LiH₃⁵⁺ as a square: a lower bound from the local energy of a combination of Slater functions

An electron moves around these fixed nuclei, with positions (x, y, z) in bohr:
  1: charge 3 at (0.09, 0.09, 0)
  2: charge 1 at (−1.31, 0.09, 0)
  3: charge 1 at (−1.31, −1.31, 0)
  4: charge 1 at (0.09, −1.31, 0)
E is the ground-state energy. In atomic units, without the constant repulsion between the nuclei, H = −∇²/2 + V, where V is the sum over the nuclei of −(charge)/(distance from the nucleus). Write Δ for ∇².
A variational calculation with many Gaussians gives E ≈ −6.463 (computed). The task is to prove a lower bound without a basis set.

Terms that are alike share a coefficient, and are written as sums:
  Σ is over all the nuclei
  Σ_A is over nucleus 1
  Σ_B is over nuclei 2 and 4
  Σ_K is over the pairs (1, 2) and (1, 4), 1.4 apart
  Σ_L is over the pairs (2, 3) and (4, 3), 1.4 apart
  Σ_M is over the pair (1, 3), 2.0 apart
  Σ_N is over the pair (2, 4), 2.0 apart
  Σ_U is over the triple (1, 2, 4)
Inside a sum, a, b and d are the electron's distances from the first, second and third nucleus. So |∇a| = 1 and Δa = 2/a, and c = ∇a·∇b is the cosine of the angle between the directions to the two nuclei. Also r² = x² + y² + z².

For a positive function P, which may have cusps but no kink across a surface, the local energy of φ = P is
  W = Hφ/φ = V − ΔP/(2P).
For any state ψ, integration by parts gives ⟨ψ|H − W|ψ⟩ = ∫|∇ψ − ψ∇φ/φ|²/2 ≥ 0, so E ≥ inf W (Barta's inequality). If P is a linear combination of fixed functions, W ≥ a given bound is one linear constraint on the coefficients for each point, so the best bound comes from linear programs, and needs no integrals. Only a few constraints are active. Adding a multiple of f to P changes W at the rate ((V − W)f − Δf/2)/P. The sum of these rates, weighted by the active constraints' Lagrange multipliers, is the rate at which the best bound starts to change, so it gives the coefficient's sign. The exception is an f that outgrows P far away, as a negative coefficient would then make P negative. Limits are for ε → 0⁺. Where W diverges, the constraint is that its leading coefficient is not negative, and the rates are those of that coefficient. The rates use the printed coefficients. Multipliers and optimized values are only computed. The multipliers add up to 1, apart from those where W diverges, and negligible ones are left out. “Proved” means that P > 0 and W ≥ the bound were verified for all configurations by interval arithmetic on boxes, with 1/r as a coordinate far away, and with each pole bounded through its coefficient. Proved bounds are rounded down, and the gaps and their percentages come from the bounds and E as printed.

Far away, W tends to −k²/2 if P falls off as exp(−kr), so the bound can only approach E if k ≤ √(−2E) ≈ 3.60. Start with equal orbitals on all the nuclei, P = Σ(exp(−3.4a)). At a nucleus, W has a pole with coefficient 3.4/P minus the charge. For one nucleus of each kind:
  nucleus 1: P ≈ 1.018, coefficient 0.340
  nucleus 2: P ≈ 1.018, coefficient 2.340
  nucleus 3: P ≈ 1.018, coefficient 2.340
No pole is negative, and E ≥ −8.7 is proved, which leaves a gap of 2.2 to the computed E. W is lowest at (−0.44, −0.44, 0), 0.75 from nucleus 1, which is constraint (1).

Each new term comes from a scan of simple ones, with exponents and constants sized from the variational calculation. Every candidate in turn is added, with all the coefficients roughly optimized, and is set aside if that fails or makes them very large. One of the rest is picked by how close its bound comes to the computed E, with a penalty for a long formula. The other candidates shown are sampled afterwards, favouring those that gain, but leaving out any that beat it or nearly tie. Pairs of the candidates shown are tried too, though some may be skipped. A pair is kept only if it looks clearly better than those tried that include the term picked and have no tiny coefficient. The search also tries dropping a term that it added earlier. These tries are reported only when they are adopted.

Round 1. About 140 candidates are tried for a term βf, including these:
  f = Σ_U(exp(−1.2a − 1.2b − 1.2d)).
  f = Σ_A(exp(−3.4a)), Δf = Σ_A((11.56 − 6.8/a) exp(−3.4a)).
  f = Σ_M(exp(−2.72a − 0.68b)), Δf = Σ_M((−5.44/a − 1.36/b + 0.4624(17 + 8c)) exp(−2.72a − 0.68b)).
  f = Σ_L(exp(−3a − 3b)), Δf = Σ_L((−6/a − 6/b + 18 + 18c) exp(−3a − 3b)).
With all the coefficients optimized again:
  f | rate at (1) | best β | bound
  Σ_U(exp(−1.2a − 1.2b − 1.2d)) | 1.3 | 3.8 | −7.28
  Σ_A(exp(−3.4a)) | 0.33 | 5.9 | −8.41
  Σ_M(exp(−2.72a − 0.68b)) | 1.4 | 3.4 | −7.14
  Σ_L(exp(−3a − 3b)) | −0.058 | −2.3 | −8.54
Keep Σ_M(exp(−2.72a − 0.68b)), so that P = Σ(exp(−3.4a)) + β Σ_M(exp(−2.72a − 0.68b)).
With β = 3.4, E ≥ −7.15 is proved, which leaves a gap of 0.69.
At the optimum, the active constraints are:
  (1) (0.47, −0.55, 0), 0.74 from nucleus 1: multiplier 0.6
  (2) (0.28, 0.28, 0), 0.27 from nucleus 1: multiplier 0.4

Round 2. About 140 candidates are tried for a term γf, including these:
  f = Σ_M((a + b) exp(−1.7a − 1.7b)), Δf = Σ_M((2/a − 3.4(a + b)/a + 2/b − 3.4(a + b)/b − 6.8(1 + c) + 5.78(1 + c)(a + b)) exp(−1.7a − 1.7b)). It outgrows P far away, so γ ≥ 0.
  f = Σ_U(abd exp(−1.2a − 1.2b − 1.2d)).
  f = Σ_K(exp(−3a − 3b)), Δf = Σ_K((−6/a − 6/b + 18 + 18c) exp(−3a − 3b)).
  f = Σ_K(b² exp(−3.4a)), Δf = Σ_K((6 − 6.8b²/a + 11.56b² − 13.6bc) exp(−3.4a)). It outgrows P far away, so γ ≥ 0.
  f = Σ_A(a exp(−6a)), Δf = Σ_A((2/a − 24 + 36a) exp(−6a)).
  f = Σ_L(ab exp(−1.7a − 1.7b)), Δf = Σ_L((2a/b + 2b/a − 3.4a(2 + c) − 3.4b(2 + c) + 2c + 5.78ab(1 + c)) exp(−1.7a − 1.7b)). It outgrows P far away, so γ ≥ 0.
With all the coefficients optimized again:
  f | rates at (1), (2) | weighted sum | best γ | bound
  Σ_M((a + b) exp(−1.7a − 1.7b)) | 0.16, −0.15 | 0.036 | 1.3 | −7.11
  Σ_U(abd exp(−1.2a − 1.2b − 1.2d)) | 0.19, −0.12 | 0.066 | 0.80 | −7.11
  Σ_K(exp(−3a − 3b)) | 0.13, −0.084 | 0.044 | 0.36 | −7.13
  Σ_K(b² exp(−3.4a)) | −0.19, 8.9 | 3.4 | 0.37 | −6.89
  Σ_A(a exp(−6a)) | −0.093, 0.50 | 0.14 | 0.086 | −7.13
  Σ_L(ab exp(−1.7a − 1.7b)) | 0.090, −0.090 | 0.018 | no gain (meaning under about 1% of what is left to gain)
Keep Σ_K(b² exp(−3.4a)), so that P = Σ(exp(−3.4a)) + β Σ_M(exp(−2.72a − 0.68b)) + γ Σ_K(b² exp(−3.4a)).
With γ = 0.4 and β = 13, E ≥ −6.9 is proved, which leaves a gap of 0.44.
At the optimum, the active constraints are:
  (1) (0.35, −0.68, 0), 0.68 from nucleus 4: multiplier 0.85
  (2) (0.04, 0.12, 0), 0.058 from nucleus 1: multiplier 0.15

Round 3. About 130 candidates are tried for a term δf, including these:
  f = r² exp(−3.4√(0.5 + r²)), Δf = (6 + 11.56r⁴/(0.5 + r²) + 3.4r⁴/((0.5 + r²)√(0.5 + r²)) − 23.8r²/√(0.5 + r²)) exp(−3.4√(0.5 + r²)).
  f = Σ_B(exp(−3.4a)/(1 + a)), Δf = Σ_B((−6.8/(a(1 + a)) + 11.56/(1 + a) − 2/(a(1 + a)²) + 6.8/(1 + a)² + 2/(1 + a)³) exp(−3.4a)).
  f = Σ_M((a − b)² exp(−1.7a − 1.7b)), Δf = Σ_M((4(a − b)/a − 3.4(a − b)²/a − 4(a − b)/b − 3.4(a − b)²/b + 4(1 − c) + 5.78(1 + c)(a − b)²) exp(−1.7a − 1.7b)).
  f = Σ_N((a − b) exp(−3.4a) + (b − a) exp(−3.4b)), Δf = Σ_N((2/a − 2/b − 13.6 + 6.8b/a + 11.56a − 11.56b + 6.8c) exp(−3.4a) + (−2/a + 2/b − 13.6 + 6.8a/b − 11.56a + 11.56b + 6.8c) exp(−3.4b)).
  f = Σ_N(ab exp(−1.7a − 1.7b)), Δf = Σ_N((2a/b + 2b/a − 3.4a(2 + c) − 3.4b(2 + c) + 2c + 5.78ab(1 + c)) exp(−1.7a − 1.7b)).
With all the coefficients optimized again:
  f | rates at (1), (2) | weighted sum | best δ | bound
  r² exp(−3.4√(0.5 + r²)) | 0.072, −0.060 | 0.052 | 0.60 | −6.87
  Σ_B(exp(−3.4a)/(1 + a)) | −0.15, −0.076 | −0.14 | −0.67 | −6.79
  Σ_M((a − b)² exp(−1.7a − 1.7b)) | 0.00063, −0.046 | −0.0064 | no gain
  Σ_N((a − b) exp(−3.4a) + (b − a) exp(−3.4b)) | 0.41, 0.014 | 0.35 | 0.39 | −6.77
  Σ_N(ab exp(−1.7a − 1.7b)) | 0.054, −0.15 | 0.023 | 0.85 | −6.88
Keep Σ_N((a − b) exp(−3.4a) + (b − a) exp(−3.4b)), so that P = Σ(exp(−3.4a)) + β Σ_M(exp(−2.72a − 0.68b)) + γ Σ_K(b² exp(−3.4a)) + δ Σ_N((a − b) exp(−3.4a) + (b − a) exp(−3.4b)).
With δ = 0.38, γ = 0.2 and β = 7.6, E ≥ −6.78 is proved, which leaves a gap of 0.32.

Round 4. So far k = 3.4. Try other values in P = Σ(exp(−ka)) + β Σ_M(exp(−0.8ka − 0.2kb)) + γ Σ_K(b² exp(−ka)) + δ Σ_N((a − b) exp(−ka) + (b − a) exp(−kb)), optimizing the coefficients for each:
  k = 2.5: −13.82
  k = 2.8: −9.99
  k = 3.1: −7.47
  k = 3.3: −6.81
  k = 3.4: −6.77
  k = 3.5: set aside (meaning that the optimization failed, or made a coefficient far larger)
So k stays at 3.4.

Round 5. About 130 candidates are tried for a term ηf, including these:
  f = Σ_K((a + b) exp(−1.7a − 1.7b)), Δf = Σ_K((2/a − 3.4(a + b)/a + 2/b − 3.4(a + b)/b − 6.8(1 + c) + 5.78(1 + c)(a + b)) exp(−1.7a − 1.7b)).
  f = Σ_K(exp(−3a − 3b)).
  f = Σ_K((a² − b²) exp(−10a)), Δf = Σ_K((−60a + 20b²/a + 100a² − 100b² + 40bc) exp(−10a)).
  f = Σ_M(exp(−3.4a − 1.7b)), Δf = Σ_M((−6.8/a − 3.4/b + 2.89(5 + 4c)) exp(−3.4a − 1.7b)).
  f = Σ_M(exp(−3a − 3b)), Δf = Σ_M((−6/a − 6/b + 18 + 18c) exp(−3a − 3b)).
  f = Σ_M((a + b)² exp(−1.7a − 1.7b)), Δf = Σ_M((4(a + b)/a − 3.4(a + b)²/a + 4(a + b)/b − 3.4(a + b)²/b + 4(1 + c) − 13.6(1 + c)(a + b) + 5.78(1 + c)(a + b)²) exp(−1.7a − 1.7b)).
With all the coefficients optimized again:
  f | best η | bound
  Σ_K((a + b) exp(−1.7a − 1.7b)) | no gain
  Σ_K(exp(−3a − 3b)) | 1.5 | −6.77
  Σ_K((a² − b²) exp(−10a)) | 0.0036 | −6.77
  Σ_M(exp(−3.4a − 1.7b)) | −6.0 | −6.70
  Σ_M(exp(−3a − 3b)) | −15 | −6.73
  Σ_M((a + b)² exp(−1.7a − 1.7b)) | no gain
Keep Σ_M(exp(−3.4a − 1.7b)), so that P = Σ(exp(−3.4a)) + β Σ_M(exp(−2.72a − 0.68b)) + γ Σ_K(b² exp(−3.4a)) + δ Σ_N((a − b) exp(−3.4a) + (b − a) exp(−3.4b)) + η Σ_M(exp(−3.4a − 1.7b)).
With η = −6, δ = 0.38, γ = 0.02 and β = 3.98, E ≥ −6.71 is proved, which leaves a gap of 0.25.

In all, P = Σ(exp(−3.4a)) + 3.98 Σ_M(exp(−2.72a − 0.68b)) + 0.02 Σ_K(b² exp(−3.4a)) + 0.38 Σ_N((a − b) exp(−3.4a) + (b − a) exp(−3.4b)) − 6 Σ_M(exp(−3.4a − 1.7b))
gives E ≥ −6.71. The gap is 3.8% of the binding energy, −E.